The saturation field of the periodic Anderson model on the rectangular lattice

Spin-½ electrons move on an infinite two-dimensional lattice. Each site i also has a second orbital, labelled i′. The bond vectors, in the lattice basis, are of two types:
  α (chains): (1,0), with t = 1
  β (between chains): (0,1), with t = 0.3
Each site has four bonds.

  H = −Σ_bonds t T_ij + Σ_sites [U₂ d_i′ − v T_ii′],

with T_ij = Σ_σ (c†_iσ c_jσ + h.c.), n_i = n_i↑ + n_i↓ and d_i = n_i↑ n_i↓. Here U₂ = 4 and v = 0.5. There are n = 2 electrons per site. A field adds −ω times the total Sᶻ. What is the least ω = ω_c at which the state with all spins up is a ground state?

Bounds are rounded outwards (lower ones down, upper ones up), and Lanczos's values of Δ up. Percentages come from the printed bounds.

A lower bound on ω_c. The polarized state cannot hop, and is an eigenstate of H with energy 0 per site. If one flipped spin changes H by Δ, a dilute gas of them wins for ω < −Δ. Apply S⁻_i, summed over the cells R with phase exp(ik·R) at k = (π, π). Lanczos's recursion from this state has the diagonal elements 0, 50/461, ≈0.50059, ≈0.86692, ≈1.0604 and squared couplings 9.22, ≈7.5109, ≈10.096, ≈10.388. Numbers marked ≈ are rounded from exact fractions, which the later steps use. Two vectors give Δ = 25/461 − √(625/212521 + 9.22) ≤ −2.9826, and further ones −3.9314, −4.4401 and −4.7375.
A larger basis has every configuration, up to translation, that H reaches in a few steps from a flip within one site. With 148 of them, the lowest Δ is about −2.512 at k = (0, 0), −2.540 at (0, π/2), −2.579 at (0, π), −4.261 at (2π/3, 2π/3), −3.980 at (π, 0), −4.582 at (π, π/2) and −4.877 at (π, π). At k = (π, π) the proved bounds are:
steps | configurations | ω_c is at least
1 | 16 | 3.1523
2 | 44 | 4.1634
3 | 88 | 4.6377
4 | 148 | 4.8768
6 | 316 | 5.0945
9 | 688 | 5.2137
10 | 844 | 5.2338
The flip can also fall apart. A hole at k = (π, π) changes H by at most −2.6928, and a distant down electron at k = (0, 0) by at most −2.6376, so ω_c ≥ 5.3304, which is better.

An upper bound. Spread the terms of one cell of H − ωSᶻ − μ Σ (n_i + n_i′) over equivalent places in a cluster operator h, or in several (I, II, …). The whole is then a positive sum of symmetric copies of these, so if all spins up is lowest in each, it is an exact ground state. The table has the least ω for which this was proved, with each type of term's total shared equally and with the shares optimized. In equal sharing, each of several clusters counts once for every symmetric copy that it has per cell. Sites are named by position, so 10 is the site at (1,0).
row | sites | bonds | equal weights | optimized | excess over 5.3304 | seconds
(a) | 00 10; 00 01 | 1α; 1β | 8.093 | 5.332 | 0.030% | 0.2
(b) | 00 01 10 | 1α 1β | 6.378 | 5.331 | 0.011% | 0.6
(c) | 00 01 10 11 | 2α 2β | 5.331 | 5.331 | 0.011% | 8
(d) | 01 10 11 21 | 2α 1β | 6.260 | 5.331 | 0.011% | 16

Row (a), with sites numbered from 1 as listed, has bonds α 12 in I and β 12 in II. At ω = 5.34 and μ = 0.028, take
  h on I = −0.249(T_11′ + T_22′)/2 − T_12 + 1.988(d_1′ + d_2′)/2 − 0.014(n_1 + n_2)/2 − 0.013(n_1′ + n_2′)/2 − 4.07(Sᶻ_1 + Sᶻ_2)/2 − 2.658(Sᶻ_1′ + Sᶻ_2′)/2.
  h on II = −0.251(T_11′ + T_22′)/2 − 0.3 T_12 + 2.012(d_1′ + d_2′)/2 − 0.014(n_1 + n_2)/2 − 0.015(n_1′ + n_2′)/2 − 1.27(Sᶻ_1 + Sᶻ_2)/2 − 2.682(Sᶻ_1′ + Sᶻ_2′)/2.
All spins up has −3.391 and −2.005. With Sᶻ lower by ½, 1, 3/2, … the lowest levels exceed that by about 0.001, 0.002, 0.66, 1.34, 1.99, 2.68, 4.70, 6.73 on I; 0.001, 0.002, 0.52, 1.10, 1.75, 2.49, 3.19, 3.95 on II. So ω_c ≤ 5.34. The table's 5.332 has a separate certificate, not shown, with less rounded coefficients.

Result: 5.3304 ≤ ω_c ≤ 5.331. So no larger complex can lie more than 0.0006 per flip below the best of the trial states. The upper bound comes from row (b), by a separate certificate that is not shown.